Temple and Lehmann bounds for a charge screened by a Gaussian cloud in the s wave

In the continuum in three dimensions, H = −½∇² + V(r) in atomic units, with V(r) = −erfc(0.1r)/r. Bound the lowest level E with ℓ = 0, using N-term polynomials in r times r e^(−r) or in r² times r e^(−0.3r²) as reduced radial functions. Errors are relative to the binding energy.

Bounds are rounded outwards (lower ones down, upper ones up). Errors and the gap come from the printed numbers; errors marked "under" are worst cases, rounded up.

Temple's bound, E ≥ ⟨H⟩ − σ²/(ρ − ⟨H⟩) with σ² = ⟨H²⟩ − ⟨H⟩², follows from (H − E)(H − ρ) ≥ 0. It needs a ρ above ⟨H⟩ and no higher than the rest of this sector's spectrum. Interval arithmetic shows V ≥ −1/r. That Coulomb potential, a constant plus ½[−b/r] with b = 2, adds ½[−b²/(2n + 2)²] to that constant for n nodes. It therefore has its second level at ½[−(2/4)²] ≈ −0.1250, so take ρ = −0.125. For reference, node counting gives −0.388269995 < E < −0.388269993. The tables give the N-term Ritz upper bound, that state's variance and Temple bound, and Lehmann's lower bound. Brackets give errors from the middle of the node count's interval.

For u = r e^(−r), Hu/u = 1/r − 0.5 − erfc(0.1r)/r. ⟨1/r⟩ = 1 and ⟨erfc(0.1r)/r⟩ ≈ 0.888265885, so ⟨H⟩ ≈ −0.388265885. The square is 1/r² − 1/r + 0.25 − 2 erfc(0.1r)/r² + erfc(0.1r)/r + erfc²(0.1r)/r², so ⟨H²⟩ ≈ 2.00000000000 − 1.00000000000 + 0.25000000000 − 3.77543602902 + 0.88826588507 + 1.78792226006 ≈ 0.1507521161 and σ² ≈ 1.7186×10⁻⁶. Temple subtracts (1.7186×10⁻⁶)/0.26327 ≈ 6.528×10⁻⁶.
With u normalized and ru added, the matrices of 1, H and H² are S ≈ [[1, 1.5], [1.5, 3]], H ≈ [[−0.388266, −0.583479], [−0.583479, −0.669612]] and G ≈ [[0.150752, 0.226422], [0.226422, 1.06559]]. From the unrounded entries, Ritz's equation is λ² + 0.111963632λ − 0.107280294 ≈ 0. Lehmann's bound, the best Temple bound in the span, is the root below ρ of det(G − ρH − λ(H − ρS)), here λ² − 2.10828863λ − 0.969344924 ≈ 0.
N | Ritz | its σ² | its Temple bound | Lehmann
1 | −0.38826588 (0.0011%) | 1.72×10⁻⁶ | −0.3882725 (0.00065%) | −0.3882725 (0.00065%)
2 | −0.3882682 (0.00046%) | 4.05×10⁻⁶ | −0.388284 (0.0036%) | −0.3882722 (0.00057%)
3 | −0.388269915 (0.000020%) | 5.14×10⁻⁷ | −0.3882719 (0.00049%) | −0.38827026 (0.000069%)
4 | −0.3882699939 (under 3×10⁻⁷%) | 9.84×10⁻¹⁰ | −0.3882699977 (under 2×10⁻⁶%) | −0.3882699945 (under 4×10⁻⁷%)
At N = 4, the Ritz state's innermost 1% of probability carries 80% of σ², and its outermost 1% carries 4%.

For u = r e^(−0.3r²), Hu/u = 0.9 − 0.18r² − erfc(0.1r)/r. ⟨r²⟩ = 5/2 = 2.5 and ⟨erfc(0.1r)/r⟩ ≈ 0.762130, so ⟨H⟩ ≈ −0.312130. The square is 0.81 − 0.324r² + 0.0324r⁴ − 1.8 erfc(0.1r)/r + 0.36r erfc(0.1r) + erfc²(0.1r)/r², so ⟨H²⟩ ≈ 0.810000 − 0.810000 + 0.337500 − 1.371833 + 0.424255 + 1.016360 ≈ 0.406282 and σ² ≈ 0.308857. Temple subtracts 0.308857/0.187130 ≈ 1.650.
Adding r²u gives S ≈ [[1, 2.5], [2.5, 10.4167]], H ≈ [[−0.31213, −0.803487], [−0.803487, −0.265227]] and G ≈ [[0.406282, 0.508479], [0.508479, 2.91693]]. From the unrounded entries, Ritz's equation is λ² − 0.120206λ − 0.135073 ≈ 0. Lehmann's is λ² + 0.555858λ − 2.05153 ≈ 0.
N | Ritz | its σ² | its Temple bound | Lehmann
1 | −0.312 (20%) | 0.309 | −1.97 (407%) | −1.97 (407%)
2 | −0.312 (20%) | 0.301 | −1.93 (397%) | −1.74 (348%)
3 | −0.356 (8.3%) | 0.282 | −1.58 (307%) | −1.225 (216%)
4 | −0.357 (8.1%) | 0.293 | −1.62 (317%) | −1.195 (208%)
6 | −0.370 (4.7%) | 0.2893 | −1.56 (302%) | −1.052 (171%)
8 | −0.375 (3.4%) | 0.2837 | −1.51 (289%) | −0.986 (154%)
At N = 8 (1.2 s), the Ritz state's innermost 1% of probability carries 82% of σ², and its outermost 1% carries 1%.

With ρ = −0.125, the tables give at best −0.3882699945 ≤ E ≤ −0.3882699939, a gap of 1.5×10⁻⁷%.